The transverse-field Ising model on a 14-site fragment of the simple cubic lattice, at Γ = 1

With Pauli matrices on 14 sites, H = C − Γ Σ Xᵢ and C = Σ J ZᵢZⱼ over 18 bonds:
J = 1 on 5–6, 6–7, 8–9, 9–10
J = −1 on 1–2, 1–6, 2–7, 3–4, 3–6, 4–7, 6–8, 7–9, 8–11, 8–13, 9–12, 9–14, 11–12, 13–14
Bound the lowest energy E₀.

Bounds are rounded outwards (lower ones down, upper ones up), and the values g(b) are rounded down before they are summed. Errors come from the printed bounds.

C is least, −14, in 2 configurations, such as {5,10} down, which frustrates 6–7, 8–9. So −14 − 14×1 = −28 ≤ E₀ ≤ −14. Give each site half of its bonds' energy, of size at most ½Σ|J|. Xᵢ anticommutes with that, so E₀ ≥ −2×√(1² + 0.5²) − 8×√(1² + 1²) − 2×√(1² + 2²) − 2×√(1² + 2.5²) ≥ −23.408. That ignores frustration. Sharing out only 0.95C, and bounding the rest by C's minimum, E₀ ≥ −0.05×14 − 2×√(1² + 0.475²) − 8×√(1² + 0.95²) − 2×√(1² + 1.9²) − 2×√(1² + 2.375²) ≥ −23.397.

No off-diagonal element is positive, so E₀ ≥ min Hψ/ψ over configurations, for any ψ > 0 (Barta). Take ψ = r^(C/2) with r = 0.701. If flipping site i raises C by 2bᵢ, then Hψ/ψ = Σ g(bᵢ) with g(b) = −b/2 − 0.701ᵇ, which is at least −2.67 at b = 5, −2.242 at 4, −1.845 at 3, −1.492 at 2, −1.201 at 1, −1 at 0, −0.927 at −1, −1.035 at −2, −1.403 at −3, −2.142 at −4, −3.408 at −5. The worst configuration at each value of C:
C | configurations | down spins of the worst | Hψ/ψ
−14 | 2 | {5,10} | 2g(3) + 10g(2) + 2g(1) ≥ −21.012
−12 | 4 | {5} | g(3) + 10g(2) + 2g(1) + g(−1) ≥ −20.094
−10 | 262 | {1,3,6,8,10,11,13} | 2g(5) + 2g(4) + 2g(1) + 8g(0) ≥ −20.226
−8 | 520 | {5,6,10} | g(4) + g(3) + 6g(2) + g(1) + 3g(0) + g(−1) + g(−3) ≥ −19.57
−6 | 1250 | {1,3,6,8,10,12} | g(5) + g(4) + g(3) + g(2) + 2g(1) + 6g(0) + 2g(−2) ≥ −18.721
−4 | 1980 | {1,8,10} | g(5) + 5g(2) + g(1) + 3g(0) + g(−1) + 2g(−2) + g(−3) ≥ −18.731
−2 | 2582 | {2,4,5,9} | g(4) + g(3) + 2g(2) + 2g(1) + 4g(0) + g(−1) + 2g(−2) + g(−4) ≥ −18.612
0 | 3184 | {5,6,7,10} | 4g(2) + 2g(1) + 5g(0) + g(−1) + g(−4) + g(−5) ≥ −19.847
2 | 2582 | {5,6,7} | 4g(2) + 5g(0) + 3g(−1) + g(−4) + g(−5) ≥ −19.299
4 | 1980 | {2,5,8,9,10} | 2g(2) + 2g(1) + 5g(0) + g(−1) + 2g(−2) + g(−4) + g(−5) ≥ −18.933
6 | 1250 | {1,8,9,10} | 2g(2) + 6g(0) + 2g(−1) + g(−2) + g(−3) + g(−4) + g(−5) ≥ −18.826
8 | 520 | {1,2,3,4,8,9} | g(1) + 8g(0) + g(−1) + g(−3) + 2g(−4) + g(−5) ≥ −19.223
10 | 262 | {1,2,3,4,8,9,10} | 8g(0) + 2g(−1) + 2g(−4) + 2g(−5) ≥ −20.954
12 | 4 | {2,4,5,6,9,11,13} | g(1) + 2g(−1) + 10g(−2) + g(−3) ≥ −14.808
14 | 2 | {2,4,5,6,9,10,11,13} | 2g(−1) + 10g(−2) + 2g(−3) ≥ −15.01
So Barta's bound is E₀ ≥ −21.012.

The eigenvector certifies −18.32657 ≤ E₀ ≤ −18.32656. It has mean X ≈ 0.73, and weight ≈ 0.062 on the 2 minima of C. Optimized Barta and Rayleigh bounds, with sizes counted after symmetry, and errors from that upper end relative to the 4.32656 that it gains below −14:
  log ψ ∝ C (1 parameter): −20.999 (62%) and −18.086 (5.6%)
  a weight per bond (6 parameters): −20.187 (43%) and −18.140 (4.3%)
  + ZᵢZⱼ at distance 2 (17 parameters, 0.1 s): −19.138 (19%) and −18.284 (0.98%)
  + all ZᵢZⱼ (28 parameters, 0.2 s): −18.875 (13%) and −18.302 (0.57%)
  + any function of each bᵢ (33 parameters, 0.3 s): −18.575 (5.7%) and −18.3184 (0.19%)
Minimizing ⟨H⟩ subject only to ⟨O†O⟩ ≥ 0 needs no enumeration. It gives −19.115 (18%; 89 moments) with O spanned by 1 and single Paulis, −19.115 (18%; 170 moments) with bond ZZ too and −18.399 (1.7%; 917 moments, 0.6 s) with all bond strings.

The two simple lower bounds at other fields, each retuned, with wC shared out among the sites and the rest bounded by C's minimum:
Γ | w | anticommutation ≥ | r | Barta ≥ | E₀ ≤
0.25 | 0.25 | −16.36 | 0.51 | −14.98 | −14.23
3 | 1 | −46.41 | 0.857 | −45.16 | −43.50
10 | 1 | −141.44 | 0.9516 | −141.04 | −140.45